Moments of a positive wave function for a sextic potential in three dimensions

(a) A particle in three dimensions has H = −∇² + V with V = 4r⁶ + 2r⁴ − 10r² (ħ²/2m = 1). E₀ is its lowest energy with angular momentum ℓ = 1. Enclose E₀ by the method of Handy and Bessis, with no trial state.
(b) As in (a), with V = 4r⁶ + 4r⁴ − 10r².

Bounds are rounded outwards (lower ones down, upper ones up). Gaps and percentages come from the rounded numbers as printed.

(a) Writing ψ = rYf(r), with Y a spherical harmonic, makes f a radial function in 5 dimensions, with ∇²f = f″ + 4f′/r and weight r⁴.

The lowest eigenfunction f is positive, so μₙ = (r²ⁿ e^(−r⁴/2 − r²/4), f) are moments of a positive measure; set μ₀ = 1. Moving H onto the test function gives Eμₙ = (H(r²ⁿ e^(−r⁴/2 − r²/4)), f), which fixes each next moment.

Eμ₀ = 5μ₀/2 + 15μ₁/4 gives μ₁ = (4E − 10)/15. Now μ₁ ≥ 0, that is E ≥ 2.5.

Eμ₁ = −10μ₀ + 9μ₁/2 + 47μ₂/4 gives μ₂ = (16E² − 112E + 780)/705. By Cauchy–Schwarz, μ₀μ₂ − μ₁² ≥ 0, that is −64E² + 260E + 875 ≥ 0. Its real zeros are near −2.19 and 6.2500. It is negative for E ≥ 6.26, so E₀ < 6.26.

Eμ₂ = −28μ₁ + 13μ₂/2 + 79μ₃/4 gives μ₃ = (64E³ − 864E² + 27088E − 72920)/55695. By Cauchy–Schwarz, μ₁μ₃ − μ₂² ≥ 0, that is −256E⁴ + 2832E³ + 79244E² − 394920E − 430975 ≥ 0. Its real zeros are near −15.3, −0.926, 5.4445 and 21.8. It is negative on [2.5, 5.44], so E₀ > 5.44.

So 5.44 ≤ E₀ ≤ 6.26, a gap of 7.8% of the height above the bottom of the well (10.5). Numerically (uncertified) E₀ ≈ 5.766. On the same scale the lower bounds 2.50 and 5.44 miss it by 31% and 3.1%, and the upper by 4.7%.

(b) The lowest eigenfunction f is positive, so μₙ = (r²ⁿ e^(−r⁴/2 − r²/2), f) are moments of a positive measure; set μ₀ = 1. Moving H onto the test function gives Eμₙ = (H(r²ⁿ e^(−r⁴/2 − r²/2)), f), which fixes each next moment.

Eμ₀ = 5μ₀ + 3μ₁ gives μ₁ = (E − 5)/3. Now μ₁ ≥ 0, that is E ≥ 5.

Eμ₁ = −10μ₀ + 9μ₁ + 11μ₂ gives μ₂ = (E² − 14E + 75)/33. By Cauchy–Schwarz, μ₀μ₂ − μ₁² ≥ 0, that is −4E² + 34E − 25 ≥ 0. Its real zeros are near 0.813 and 7.6869. It is negative for E ≥ 7.69, so E₀ < 7.69.

Eμ₂ = −28μ₁ + 13μ₂ + 19μ₃ gives μ₃ = (E³ − 27E² + 565E − 2515)/627. By Cauchy–Schwarz, μ₁μ₃ − μ₂² ≥ 0, that is −4E⁴ + 90E³ + 563E² − 9420E + 15725 ≥ 0. Its real zeros are near −11.3, 1.97, 7.2105 and 24.6. It is negative on [5, 7.21], so E₀ > 7.21.

Eμ₃ = −54μ₂ + 17μ₃ + 27μ₄ gives μ₄ = (E⁴ − 44E³ + 2050E² − 26484E + 119705)/16929. By Cauchy–Schwarz, μ₂μ₄ − μ₃² ≥ 0, that is −4E⁶ + 178E⁵ + 943E⁴ − 75808E³ − 22778E² + 3575710E − 100725 ≥ 0. Its real zeros are near −17.9, −7.23, 0.0282, 7.4913, 24.3 and 37.8. It is negative on [7.5, 7.69], so E₀ < 7.5.

So 7.210 ≤ E₀ ≤ 7.500, a gap of 2.6% of the height above the bottom of the well (11.1). Numerically (uncertified) E₀ ≈ 7.3785. On the same scale the lower bounds 5.000 and 7.210 miss it by 21% and 1.5%, and the upper bounds 7.690 and 7.500 by 2.8% and 1.1%.